The second [3,1]S° level of four electrons on a many-valley donor of charge 17, from its neighbours in Z

In an isotropic effective-mass model, four electrons with spin and valley labels are bound to a fixed charge Z = 17. In the continuum and in effective hartree, H = Σᵢ(pᵢ²/2 − 17/rᵢ) + Σᵢ<ⱼ 1/rᵢⱼ. The sector [3,1]S° has an orbital function of Young symmetry [3,1] (three electrons can share an orbital, but not four), L = 0 and odd parity, with multiplets at E₁ ≤ E₂ ≤ …. Separate calculations give lower bounds on Y = E₁ + E₂ for two other values of the attracting charge Z, and for each two orthonormal trial states whose sums have kinetic energy at most T, ⟨Σ1/rᵢ⟩ at least A and repulsion at most B:
Z | Y ≥ | T | A | B
10 | −142.3545 | 142.3213 | 29.9516 | 14.8740
18 | −483.5369 | 483.4891 | 55.3403 | 29.1481
For Z = 17 it's also known that −217.4853 ≤ E₁ ≤ −217.4574.
What do these prove about E₂ at Z = 17, with no new integrals?

Bounds are rounded outwards (lower ones down, upper ones up), with square roots rounded up and Y/Z² down. Gaps come from the printed bounds.

E₂ isn't a minimum over states, but by Ky Fan's principle Y is a minimum over orthonormal pairs (in one component of each multiplet), so each row gives an upper bound T − 17A + B. Shrinking all lengths by s makes that s²T − s(17A − B), whose least value is −(17A − B)²/(4T).
From Z = 10: 17A − B = 494.3032, so Y ≤ −351.9819 as it stands, and Y ≤ −429.1972 at s ≈ 1.7366.
From Z = 18: 17A − B = 911.6370, so Y ≤ −428.1479 as it stands, and Y ≤ −429.7315 at s ≈ 0.9428.

Without repulsion the sector begins with 1s2p²3p at −232.8056; 1s2p²4p at −225.7813, so Y ≥ −(457/288)Z² ≥ −458.5869. Gaps below are measured from −429.7315, relative to the 28.8554 between these two.

1. In lengths 1/Z, H/Z² has a unit attracting charge and a positive repulsion of strength 1/Z. So Y/Z² can only rise as Z falls, and Y ≥ (17/18)² × (−483.5369) ≥ −431.3030, a gap of 5.4%.
2. A minimum of linear functions of Z is concave, and lies above its chords. As 17 = (1/8)·10 + (7/8)·18, Y ≥ (1/8)(−142.3545) + (7/8)(−483.5369) ≥ −440.8891, a gap of 39%. Even −(457/288)Z² alone would lose (457/288) × 7 × 1 = 11.1 to this chord, against the 11.2 lost here.
3. Likewise Y/Z² is concave in 1/Z. As 1/17 = (5/68)/10 + (63/68)/18, Y ≥ 289[(5/68)(−1.4235450) + (63/68)(−1.4923979)] ≥ −429.8399, a gap of 0.38%.
4. By the dilation above, √(−Y) is a maximum of the linear functions (ZA − B)/(2√T), so it's convex in Z. Then √(−Y) ≤ (1/8) × 11.931241 + (7/8) × 21.989473, and Y ≥ −429.8239, a gap of 0.32%.
5. Its slope never exceeds the limit √(457/288), so Z = 10 alone gives √(−Y) ≤ 11.931241 + 7 × 1.259685, and Y ≥ −430.5225, a gap of 2.7%.

Thus −429.8239 ≤ Y ≤ −429.7315, by step 4. Subtracting the opposite bounds on E₁ gives −212.3665 ≤ E₂ ≤ −212.2462, and E₂ − E₁ ≥ 5.0909. Uncertified, an interpolation of separate variational energies at Z = 4, 6, 10 and 18 gives Y ≈ −429.7351, and step 4 with those energies as inputs gives −429.7768. So of the gap of 0.0924, about 0.0036 is in the borrowed trial states, 0.0417 in the chord and 0.0471 in the given lower bounds.